Building the Kantorovich potential of five electrons on 10 sites of a simple cubic lattice

A finite lattice model has five electrons, at most one per site. The sites are A (1,0,0), B (0,1,0), C (1,1,0), D (0,2,0), E (0,1,1), F (1,1,1), G (0,2,1), H (1,2,1), J (1,1,2), K (1,2,2). The softened Coulomb pair energy 240/(r + 1) is rounded to w = 120, 99, 88, 80, 74, 70, 63 at squared distances r² = 1, 2, 3, 4, 5, 6, 8. The mean occupations are ρ = A 0.2, B 0.2, C 0.5, D 0.8, E 0.7, F 0.5, G 0.5, H 0.3, J 0.8, K 0.5. A plan is a mixture of configurations (lists of occupied sites) with these means, and V is the least mean repulsion of any plan. No quantum state with these occupations has less.

The pair energies are
   B   C   D   E   F   G   H   J   K
A 99 120  74  88  99  70  74  74  63
B    120 120 120  99  99  88  74  70
C         99  99 120  88  99  80  74
D             99  88 120  99  70  74
E                120 120  99  99  88
F                     99 120 120  99
G                        120  88  99
H                             99 120
J                                120

Given any potential u on the sites, call a configuration's repulsion minus its sum of u its net energy. If c is the lowest of the 252 net energies, averaging gives V ≥ c + Σ u_i ρ_i. Start from u = 0. The lowest configuration is ABDJK, so V ≥ c = 99 + 74 + 74 + 63 + 120 + 74 + 70 + 70 + 74 + 120 = 838.

If every lowest configuration has at most k electrons in a set S, but ρ(S) > k, raising u on S by δ gains δ(ρ(S) − k), until a fuller configuration ties. Each step scans many sets for an S with a large gain. It lists the configurations that are lowest, then one that ties with them soonest and its present net energy. A site written twice counts double, and is raised by 2δ.
1. S = BCDEFGHJK has ρ = 4.8 but gets 4 from ABDJK. BCDJK has 5 there, at 901, so δ = 63. Now u = (0, 63, 63, 63, 63, 63, 63, 63, 63, 63), c = 586, V ≥ 888.4.
2. S = BDEFGH has ρ = 3 but gets 2 from ABDJK, BCDJK. ABDHJ has 3 there, at 871 − 63 − 63 − 63 − 63 = 619, so δ = 33. Now u = (0, 96, 63, 96, 96, 96, 96, 96, 63, 63), c = 520, V ≥ 921.4.
3. S = EFGHJK has ρ = 3.3 but gets at most 3 from ABDHJ, ABDJK, BCDJK, BDEHJ, BDEJK, BDFGK, BDFJK, BDGJK, BDHJK. BFGJK has 4 there, at 967 − 96 − 96 − 96 − 63 − 63 = 553, so δ = 33. Now u = (0, 96, 63, 96, 129, 129, 129, 129, 96, 96), c = 421, V ≥ 931.3.
4. S = ACEFGJ has ρ = 3.2 but gets at most 3 from BDEHJ, BDEJK, BDFGK, BDFJK, BDGJK, BDHJK, BFGJK, DEHJK. CEGJK has 4 there, at 955 − 63 − 129 − 129 − 96 − 96 = 442, so δ = 21. Now u = (21, 96, 84, 96, 150, 150, 150, 129, 117, 96), c = 358, V ≥ 935.5.
5. S = ACF has ρ = 1.2 but gets 1 from BFGJK, CEGJK. ADFGJ has 2 there, at 902 − 21 − 96 − 150 − 150 − 117 = 368, so δ = 10. Now u = (31, 96, 94, 96, 150, 160, 150, 129, 117, 96), c = 348, V ≥ 937.5.
6. S = BCDFH has ρ = 2.3 but gets at most 2 from ADFGJ, BFGJK, CEGJK. BFGHJ has 3 there, at 1006 − 96 − 160 − 150 − 129 − 117 = 354, so δ = 6. Now u = (31, 102, 100, 102, 150, 166, 150, 135, 117, 96), c = 336, V ≥ 939.3.
7. S = DEH has ρ = 1.8 but gets at most 1 from ADFGJ, BFGHJ, BFGJK. CDEHJ has 3 there, at 942 − 100 − 102 − 150 − 135 − 117 = 338, so δ = 2/2 = 1. Now u = (31, 102, 100, 103, 151, 166, 150, 136, 117, 96), c = 335, V ≥ 940.1.
8. S = ABCEF has ρ = 2.1 but gets 2 from ADFGJ, BFGHJ, CDEHJ, CDEJK. CEFGK has 3 there, at 1006 − 100 − 151 − 166 − 150 − 96 = 343, so δ = 8. Now u = (39, 110, 108, 103, 159, 174, 150, 136, 117, 96), c = 319, V ≥ 940.9.
9. S = DGHK has ρ = 2.1 but gets 2 from ADFGJ, BFGHJ, CDEHJ, CDEJK, CEFGK. ADFGK has 3 there, at 885 − 39 − 103 − 174 − 150 − 96 = 323, so δ = 4. Now u = (39, 110, 108, 107, 159, 174, 154, 140, 117, 100), c = 311, V ≥ 941.3.
10. S = ABE has ρ = 1.1 but gets 1 from ADFGJ, ADFGK, BFGHJ, CDEHJ, CDEJK, CEFGK. ADEFK has 2 there, at 892 − 39 − 107 − 159 − 174 − 100 = 313, so δ = 2. Now u = (41, 112, 108, 107, 161, 174, 154, 140, 117, 100), c = 309, V ≥ 941.5.
11. S = BDEG has ρ = 2.2 but gets 2 from ADEFK, ADEHJ, ADFGJ, ADFGK, BFGHJ, CDEHJ, CDEJK, CEFGK. DEFGJ has 3 there, at 1023 − 107 − 161 − 174 − 154 − 117 = 310, so δ = 1. Now u = (41, 113, 108, 108, 162, 174, 155, 140, 117, 100), c = 307, V ≥ 941.7.
12. S = ABBCDEG has ρ = 3.1 but gets 3 from ADEFK, ADEHJ, ADFGJ, ADFGK, BFGHJ, CDEHJ, CDEJK, CEFGK, DEFGJ, DEFGK. BEFGK has 4 there, at 1013 − 113 − 162 − 174 − 155 − 100 = 309, so δ = 2. Now u = (43, 117, 110, 110, 164, 174, 157, 140, 117, 100), c = 301, V ≥ 941.9.

The lowest configurations can now be mixed into ρ, and such a plan attains the bound:
probability | configuration | repulsion | sum of u
0.3 | CDEJK | 99 + 99 + 80 + 74 + 99 + 70 + 74 + 99 + 88 + 120 = 902 | 601
0.2 | ADFGJ | 74 + 99 + 70 + 74 + 88 + 120 + 70 + 99 + 120 + 88 = 902 | 601
0.2 | CDEHJ | 99 + 99 + 99 + 80 + 99 + 99 + 70 + 99 + 99 + 99 = 942 | 641
0.1 | BEFGK | 120 + 99 + 99 + 70 + 120 + 120 + 88 + 99 + 99 + 99 = 1013 | 712
0.1 | BFGHJ | 99 + 99 + 88 + 74 + 99 + 120 + 120 + 120 + 88 + 99 = 1006 | 705
0.1 | DEFGK | 99 + 88 + 120 + 74 + 120 + 120 + 88 + 99 + 99 + 99 = 1006 | 705
Hence V = 0.3·902 + 0.2·902 + 0.2·942 + 0.1·1013 + 0.1·1006 + 0.1·1006 = 941.9, which is 132.26 below the mean field, Σ_{i<j} w_ij ρ_i ρ_j = 1074.16. Relative to that 132.26, the gap was 79% initially, 8.0% after step 3, 2.0% after step 6, 0.45% after step 9 and 0.15% after step 11.